Is there a gap in a qubit chain with the move 011 ↔ 110?

Each site of an infinite chain has the states |0⟩, |1⟩, and H = Σhᵢ, where hᵢ acts on 3 consecutive sites as P₁ + 2P₂, with orthogonal projectors on
P₁: |011⟩ − 2|110⟩
P₂: |010⟩
Bound Δ, the infimum of the positive spectrum over all finite defects and domain walls between zero-energy states.

All bounds are rounded outwards (lower ones down, upper ones up). The percentage width comes from the printed bounds, as does the percentage after “at least”, which is rounded down.

The moves conserve the count N(1). Up to period 3, the repeating patterns on which no term acts are 0 and 1.

Upper bounds. H maps a finite defect in such patterns only to other shapes and positions of it, and any positive level among these is at least Δ (z is the Bloch phase per step, tried at ±1). A search of hundreds of defects for low levels gave these examples:
- …000 1 000… cannot move. On it H = 2.
- …111 0 111… only hops, in steps of 2. On it 5H = 5 − 2z − 2z⁻¹. At z = 1 this is 1/5.

On 4 sites, h₁+h₂ splits the strings on which it acts into connected classes:
0010 (and 3 more with this spectrum): 2
0011 0110 1100: [[1,−2,0], [−2,5,−2], [0,−2,4]]/5, eigenvalues 0, 3/5, 7/5
0111 1101 (and 1 more with this spectrum): [[1,−2], [−2,4]]/5, eigenvalues 0, 1

On 5 sites, h₁+h₂+h₃ has these classes:
00010 (and 7 more with this spectrum): 2
00011 00110 01100 11000: [[1,−2,0,0], [−2,5,−2,0], [0,−2,5,−2], [0,0,−2,4]]/5, characteristic polynomial x(x − 1)(25x² − 50x + 17), eigenvalues 0, (5 − 2√2)/5, 1, (5 + 2√2)/5
00111 01101 11001 (and 2 more with this spectrum): [[1,−2,0], [−2,5,−2], [0,−2,4]]/5, eigenvalues 0, 3/5, 7/5
01010: 4
01011 01110 11010: [[11,−2,0], [−2,5,−2], [0,−2,14]]/5, characteristic polynomial 25x³ − 150x² + 271x − 134, eigenvalues 0.805, 2.30, 2.90
10111 11101: [[1,−2], [−2,4]]/5, eigenvalues 0, 1

A short certificate, checked exactly, is M = 0.15{h₁,h₂} + 0.5{h₂,h₃} + 0.35{h₃,h₄} + 0.5{h₁,h₃} + 0.5{h₂,h₄} + {h₁,h₄} + ΣᵢΣ_P aᵢ(P) g(P) Pᵢ ≥ 0, where h = Σg(P) P:
projector | g | a₁, a₂, a₃, a₄ | g − Σa
P₁ | 1 | 0.14, 0.25, 0.29, 0.18 | 0.14
P₂ | 2 | 0.4, 0.7, 0.3, 0.46 | 0.14
The anticommutators have total weight 1 at each distance up to 3, as in H², and farther terms commute and have products ≥ 0. So the translates of M add up to at most H² − 0.14H, and Δ ≥ 0.14.

Lower bounds. Let εₘ be the least nonzero level of m consecutive terms with open ends. Terms more than 2 apart commute, so their products are ≥ 0, and ‖h‖ ≤ 2. Squaring the block and adding its translates, as Knabe did, then gives Δ ≥ (mεₘ − 2² × 2)/(m − 2), which no length below makes positive. More flexibly, a semidefinite program makes Σᵢⱼhᵢhⱼ/(m − |i − j|) − γΣhᵢ/m + Y⊗1 − 1⊗Y ≥ 0 on the block, where Y acts on the excited states of m − 1 terms, within each class of strings that they connect. Over all translates Y cancels and only distant products are missing, so H² ≥ γH and Δ ≥ γ.
m | largest matrix | εₘ ≥ | in the class of | unknowns in Y | γ | seconds
3 | 4 | 0.4343 | 00011 | 9 | 0.199999 | 0.06
4 | 6 | 0.3527 | 000011 | – | not run | 0.01
5 | 10 | 0.3071 | 0000011 | – | not run | 0.03
6 | 15 | 0.2792 | 00000011 | – | not run | 0.05
7 | 21 | 0.2608 | 000000011 | – | not run | 0.08
8 | 35 | 0.2482 | 0000000011 | – | not run | 0.1
9 | 56 | 0.2391 | 00000000011 | – | not run | 0.3

What mattered at m = 3. Each version of that inequality is limited by a worst block state (uncertified), whose products at distance 0, 1, … add up to about the best γ, in units of its energy. With Y = 0 it has 40, ≈0, 60% of its energy on successive terms, whereas Y forces equal shares.
version | % of its energy in the leading parts of h | products by distance | γ
Y = 0 | P₁: 54, P₂: 46 | 1.458, ≈0, −1.760 | none
full | P₁: 100 | 1.000, −0.336, −0.464 | 0.199999

So 0.199999 ≤ Δ ≤ 1/5, a width of under 0.001% of the upper bound. The level ε₉ exceeds Δ by at least 19%.